Building a superpotential for the Yukawa (Debye–Hückel) potential in two dimensions, one function at a time

In the continuum in two dimensions, H = −½∇² + V(r) in atomic units, with V(r) = −e^(−0.1r)/r. Bound the lowest level E with m = 0 and with |m| = 2 by factorizing H. Errors are relative to the binding energy.

Bounds are rounded outwards (lower ones down, upper ones up). Errors come from the printed numbers, unless stated otherwise.

For m = 0 and any φ(r), let A = d/dr − 1/(2r) + φ. On reduced radial functions H = ½A†A + L, where L = V + ½(φ′ + φ/r − φ²), so E ≥ inf L (Barta), as A†A ≥ 0. If the solution of Au = 0 has a finite norm and energy, it gives the upper bound ⟨L⟩. Maximizing inf L is a convex problem. Of 27 candidate terms, each step adds the one that does best and can be rounded and proved in interval arithmetic, with near ties going to the shorter formula. A few of the others, picked by rank, are compared with it, using unrounded and uncertified optima. The tables give each step's bounds, L at a few radii, and the time to round and prove the lower bound. Errors are measured from the middle of the node count's interval.

1. Alone, a constant leaves an error of 5.1%. Using 1/(2 + r) instead would make it 4.6 times as large, and using e^(−0.5r) instead would make it 5.1 times as large. With φ = 2, L = 1/r − 2 − e^(−0.1r)/r ≥ −2, tightest at r = ∞. Here u = √r exp(−2r).
2. Adding 1/(2 + r) removes 91% of the error. That gain would be 99% as large with e^(−0.5r), under 1% with r/(4 + r²) and under 1% with 1/r. With φ = 1.955 + 0.1/(2 + r), L = 0.9775/r − 1.9110125 − e^(−0.1r)/r + 0.05/(r(2 + r)) − 0.1955/(2 + r) − 0.055/(2 + r)² ≥ −1.9113, tightest at r ≈ 0.22 and ∞. Here u = √r (2 + r)^(−0.1) exp(−1.955r).
3. Adding r e^(−0.5r) removes 98% of the error. That gain would be 93% as large with r/(4 + r²), 74% with r/√(0.25 + r²) and under 1% with 1/√r. With φ = 1.9507 + 0.09864/(2 + r) + 0.0218r e^(−0.5r), L = 0.97535/r − 1.902615245 − e^(−0.1r)/r + 0.04932/(r(2 + r)) − 0.192417048/(2 + r) + 0.0218e^(−0.5r) − 0.04797526r e^(−0.5r) − 0.0541849248/(2 + r)² − 0.002150352r e^(−0.5r)/(2 + r) − 0.00023762r²e^(−r) ≥ −1.90264, tightest at r ≈ 0.57.

A validated node count gives −1.90244008 < E < −1.90244007.
step | lower | error | upper | error | L(0.03) | L(0.17) | L(0.42) | L(0.84) | L(2) | time
1 | −2 | 5.1% | −1.9024390 | 0.000057% | −1.900 | −1.901 | −1.902 | −1.904 | −1.909 | 6 ms
2 | −1.9113 | 0.47% | −1.902426 | 0.00074% | −1.8498 | −1.9104 | −1.9076 | −1.8966 | −1.8777 | 60 ms
3 | −1.90264 | 0.011% | −1.90243987 | 0.000011% | −1.90249 | −1.90257 | −1.90261 | −1.90249 | −1.89743 | 0.1 s

Refitting without one term multiplies the final unrounded error by 86 (a constant), 520 (1/(2 + r)) and 46 (r e^(−0.5r)).

For |m| = 2, L = V + ½(φ′ + 5φ/r − φ²).

1. Alone, 1/(20 + r) leaves an error of 24%. Using e^(−0.05r) instead would make it 1.8 times as large, and using 1/√r instead would make it 4.0 times as large. With φ = 9.2/(20 + r), L = −e^(−0.1r)/r + 23/(r(20 + r)) − 46.92/(20 + r)² ≥ −0.0137, tightest at r ≈ 6.8. Here u = r^(5/2) (20 + r)^(−9.2).
2. Adding e^(−0.1r) removes 97% of the error. That gain would be 99.8% as large with r e^(−0.05r). With φ = 11.3/(20 + r) − 0.1615e^(−0.1r), L = −1.40375e^(−0.1r)/r + 0.008075e^(−0.1r) − 0.013041125e^(−0.2r) + 28.25/(r(20 + r)) + 1.82495e^(−0.1r)/(20 + r) − 69.495/(20 + r)² ≥ −0.011111, tightest at r ≈ 4.5 and 11. Here u = r^(5/2) (20 + r)^(−11.3) exp(−1.615e^(−0.1r)).
3. Adding r e^(−0.0025r²) removes 65% of the error. That gain would be 38% as large with a constant. With φ = 12.5/(20 + r) − 0.2244e^(−0.1r) − 0.0021r e^(−0.0025r²), φ′ = −12.5/(20 + r)² + 0.02244e^(−0.1r) + 0.0000105(r² − 200)e^(−0.0025r²) and L ≥ −0.011061, tightest at r ≈ 9.5.

A validated node count gives −0.0110344919 < E < −0.0110344918.
step | lower | error | upper | error | L(2) | L(5.4) | L(8.9) | L(14) | L(30) | time
1 | −0.0137 | 24% | −0.01082 | 1.9% | 0.0164 | −0.0130 | −0.0129 | −0.0099 | −0.0051 | 20 ms
2 | −0.011111 | 0.69% | −0.0110313 | 0.029% | −0.010401 | −0.011095 | −0.011096 | −0.011059 | −0.00911 | 60 ms
3 | −0.011061 | 0.24% | −0.011034419 | 0.00066% | −0.011050 | −0.011021 | −0.011059 | −0.011019 | −0.010820 | 0.1 s

At step 3 the dual optimum (uncertified), the lowest-energy distribution that these terms can't rule out, puts probabilities 0.0568, 0.9427 and 0.0005 at r ≈ 2.01, 9.13 and 24.8. Its ⟨r⟩ ≈ 8.73 and ⟨V⟩ ≈ −0.0646 compare with the true 9.65 and −0.0636.

These factorizations alone put the excitation energy between 1.89137 and 1.89161.